Borromean windows of ABCD and its parts, in Gaussian wells

Particles move in the three-dimensional continuum at zero total momentum, with H = Σkᵢpᵢ² + gΣxᵢⱼ v(rᵢⱼ), p = −i∇ and v(r) = −exp(−r²). Here k = ħ²/2m is 1 for A, 1 for B, 1/10 for C and 1/4 for D, and x is 1 for AB, 0.47 for AC, 0.62 for AD, 0.44 for BC, 0.5 for BD and 0.18 for CD. For ABC, ABD, ACD, BCD and ABCD, numbered as written, bound the critical g above which H has negative spectrum. Which can be bound while none of their parts is?

Bounds are rounded outwards (lower ones down, upper ones up), which can only narrow a proved window. The table's ratios come from the printed bounds, and are also rounded outwards.

Counting nodes at zero energy shows that p² + gv first binds at g₀ ∈ [2.684, 2.6841]. So a pair binds at g₀(kᵢ + kⱼ)/x, which is in [5.368, 5.369] for AB, [6.281, 6.282] for AC, [5.411, 5.412] for AD, [6.710, 6.711] for BC, [6.710, 6.711] for BD and [5.218, 5.220] for CD.
If the kinetic energy T is at least Σaᵢⱼpᵢⱼ², with each pᵢⱼ conjugate to rᵢⱼ, then H ≥ 0 for g ≤ g₀ min(a/x). The naive shares (kᵢ + kⱼ)/(number of bodies − 1) drop each pair's overall motion, and Hall and Post's (kᵢ + kⱼ)(mᵢ + mⱼ)/Σm do not. Better still, take a simplex with squared edges Dᵢⱼ, put (Dⱼₗ − Dᵢₗ)/2Dᵢⱼ of each spectator's pₗ into pᵢⱼ, match T whenever pᵢ = −pⱼ and the rest vanish, and tune D until a is nearly proportional to x. Shares and their equations are exact rationals, used unrounded, and decimals of a/x are rounded down. In the other direction, a trial state has negative energy above g = ⟨T⟩/⟨−Σxv⟩.

ABC. For AB, AC and BC, the naive a/x = (1, 55/47, 5/4) gives 2.684, and Hall and Post's (1/3, 2.145, 55/24) gives only 0.894. Edges D₁₂ = 41, D₁₃ = 31 and D₂₃ = 32 give p₁₂ = (p₁ − p₂)/2 + (1/82)p₃, p₁₃ = (p₁ − p₃)/2 − (9/62)p₂ and p₂₃ = (p₂ − p₃)/2 − (5/32)p₁. Matching needs
a₁₂ + 0.4162 a₁₃ + 0.4307 a₂₃ ≈ 2
0.2380 a₁₂ + a₁₃ + 0.1182 a₂₃ ≈ 1.1
0.2623 a₁₂ + 0.1259 a₁₃ + a₂₃ ≈ 1.1
so T ≈ 1.442 p₁₂² + 0.6816 p₁₃² + 0.6357 p₂₃². Now a/x ≥ (1.442, 1.450, 1.444), and nothing binds up to 3.870. A Gaussian with ⟨r²⟩ ≈ (3.39, 2.68, 2.74) has ⟨T⟩ ≤ 2.054 and ⟨Σxv⟩ ≤ −0.3637, so its energy is negative from g = 5.648.

ABD. For AB, AD and BD, the naive a/x = (1, 1.008, 5/4) gives 2.684, and Hall and Post's (2/3, 1.680, 25/12) gives only 1.789. Edges D₁₂ = 46, D₁₃ = 35 and D₂₃ = 39 give p₁₂ = (p₁ − p₂)/2 + (1/23)p₃, p₁₃ = (p₁ − p₃)/2 − (1/10)p₂ and p₂₃ = (p₂ − p₃)/2 − (11/78)p₁. Matching needs
a₁₂ + (9/25) a₁₃ + 0.4109 a₂₃ ≈ 2
0.2084 a₁₂ + a₁₃ + 0.1289 a₂₃ ≈ 1.25
0.2954 a₁₂ + (4/25) a₁₃ + a₂₃ ≈ 1.25
so T ≈ 1.401 p₁₂² + 0.8682 p₁₃² + 0.6973 p₂₃². Now a/x ≥ (1.400, 1.400, 1.394), and nothing binds up to 3.741. A Gaussian with ⟨r²⟩ ≈ (3.36, 2.67, 2.90) has ⟨T⟩ ≤ 2.211 and ⟨Σxv⟩ ≤ −0.4046, so its energy is negative from g = 5.465.

ACD. For AC, AD and CD, the naive a/x = (55/47, 1.008, 35/36) gives 2.609, and Hall and Post's (1.716, 0.6720, 49/27) gives only 1.803. Edges D₁₂ = 61, D₁₃ = 64 and D₂₃ = 34 give p₁₂ = (p₁ − p₂)/2 − (15/61)p₃, p₁₃ = (p₁ − p₃)/2 − (27/128)p₂ and p₂₃ = (p₂ − p₃)/2 + (3/68)p₁. Matching needs
a₁₂ + 0.5054 a₁₃ + 0.2078 a₂₃ ≈ 1.1
0.5564 a₁₂ + a₁₃ + 0.2961 a₂₃ ≈ 1.25
0.0646 a₁₂ + 0.0836 a₁₃ + a₂₃ ≈ 0.35
so T ≈ 0.6319 p₁₂² + 0.8273 p₁₃² + 0.2401 p₂₃². Now a/x ≥ (1.344, 1.334, 1.333), and nothing binds up to 3.577. A Gaussian with ⟨r²⟩ ≈ (3.28, 3.39, 2.05) has ⟨T⟩ ≤ 1.249 and ⟨Σxv⟩ ≤ −0.2373, so its energy is negative from g = 5.264.

BCD. For BC, BD and CD, the naive a/x = (5/4, 5/4, 35/36) gives 2.609, and Hall and Post's (11/6, 5/6, 49/27) gives only 2.236. Edges D₁₂ = 46, D₁₃ = 50 and D₂₃ = 23 give p₁₂ = (p₁ − p₂)/2 − (27/92)p₃, p₁₃ = (p₁ − p₃)/2 − (23/100)p₂ and p₂₃ = (p₂ − p₃)/2 + (2/23)p₁. Matching needs
a₁₂ + 0.5329 a₁₃ + 0.1706 a₂₃ ≈ 1.1
0.6296 a₁₂ + a₁₃ + 0.3445 a₂₃ ≈ 1.25
0.0427 a₁₂ + 0.0729 a₁₃ + a₂₃ ≈ 0.35
so T ≈ 0.6582 p₁₂² + 0.7434 p₁₃² + 0.2677 p₂₃². Now a/x ≥ (1.495, 1.486, 1.487), and nothing binds up to 3.988. A Gaussian with ⟨r²⟩ ≈ (3.32, 3.61, 1.99) has ⟨T⟩ ≤ 1.216 and ⟨Σxv⟩ ≤ −0.2064, so its energy is negative from g = 5.892.

ABCD. For AB, AC, AD, BC, BD and CD, the naive a/x = (2/3, 0.7801, 0.6720, 5/6, 5/6, 0.6481) gives 1.739, and Hall and Post's (1/4, 1.609, 0.6300, 55/32, 25/32, 1.701) gives only 0.671. Edges D₁₂ = 229, D₁₃ = 155, D₁₄ = 166, D₂₃ = 170, D₂₄ = 185 and D₃₄ = 92 give p₁₂ = (p₁ − p₂)/2 + (15/458)p₃ + (19/458)p₄, p₁₃ = (p₁ − p₃)/2 − (59/310)p₂ − (37/155)p₄, p₁₄ = (p₁ − p₄)/2 − (11/83)p₂ − (63/332)p₃, p₂₃ = (p₂ − p₃)/2 − (37/170)p₁ − (93/340)p₄, p₂₄ = (p₂ − p₄)/2 − (63/370)p₁ − (39/185)p₃ and p₃₄ = (p₃ − p₄)/2 + (11/184)p₁ + (15/184)p₂. Matching needs
a₁₂ + 0.4765 a₁₃ + 0.4001 a₁₄ + 0.5150 a₂₃ + 0.4493 a₂₄ + 0.00047 a₃₄ ≈ 2
0.2183 a₁₂ + a₁₃ + 0.4758 a₁₄ + 0.0797 a₂₃ + 0.0016 a₂₄ + 0.1938 a₃₄ ≈ 1.1
0.2102 a₁₂ + 0.5457 a₁₃ + a₁₄ + 0.0031 a₂₃ + 0.1087 a₂₄ + 0.3134 a₃₄ ≈ 1.25
0.2838 a₁₂ + 0.0959 a₁₃ + 0.0033 a₁₄ + a₂₃ + 0.5053 a₂₄ + 0.1751 a₃₄ ≈ 1.1
0.2932 a₁₂ + 0.0023 a₁₃ + 0.1350 a₁₄ + 0.5983 a₂₃ + a₂₄ + 0.3382 a₃₄ ≈ 1.25
(7.6×10⁻⁵) a₁₂ + 0.0683 a₁₃ + 0.0962 a₁₄ + 0.0513 a₂₃ + 0.0836 a₂₄ + a₃₄ ≈ 0.35
so T ≈ 1.036 p₁₂² + 0.4919 p₁₃² + 0.6475 p₁₄² + 0.4624 p₂₃² + 0.5179 p₂₄² + 0.1870 p₃₄². Now a/x ≥ (1.035, 1.046, 1.044, 1.050, 1.035, 1.038), and nothing binds up to 2.777. A Gaussian with ⟨r²⟩ ≈ (3.83, 2.78, 2.95, 2.95, 3.20, 1.81) has ⟨T⟩ ≤ 2.454 and ⟨Σxv⟩ ≤ −0.5991, so its energy is negative from g = 4.097.

Sums of correlated Gaussians (their number and time in brackets) give upper bounds. The last column is the critical g relative to the g at which one of the cluster's pairs first binds, so it is at most 1.
cluster | critical g ≥ | ≤, small basis | ≤, large basis | ratio
ABC | 3.870 | 4.673 (8, 0.1 s) | 4.622 (32, 0.9 s) | [0.720, 0.862]
ABD | 3.741 | 4.518 (8, 0.1 s) | 4.471 (32, 0.8 s) | [0.696, 0.833]
ACD | 3.577 | 4.318 (8, 0.1 s) | 4.279 (32, 1 s) | [0.685, 0.821]
BCD | 3.988 | 4.806 (8, 0.1 s) | 4.760 (32, 0.8 s) | [0.763, 0.913]
ABCD | 2.777 | 3.570 (10, 0.3 s) | 3.532 (48, 3.6 s) | [0.531, 0.677]
ABC is bound with no bound part for 4.622 < g ≤ 5.368. ABD is bound with no bound part for 4.471 < g ≤ 5.368. ACD is bound with no bound part for 4.279 < g ≤ 5.218. BCD is bound with no bound part for 4.760 < g ≤ 5.218. ABCD is bound with no bound part for 3.532 < g ≤ 3.577.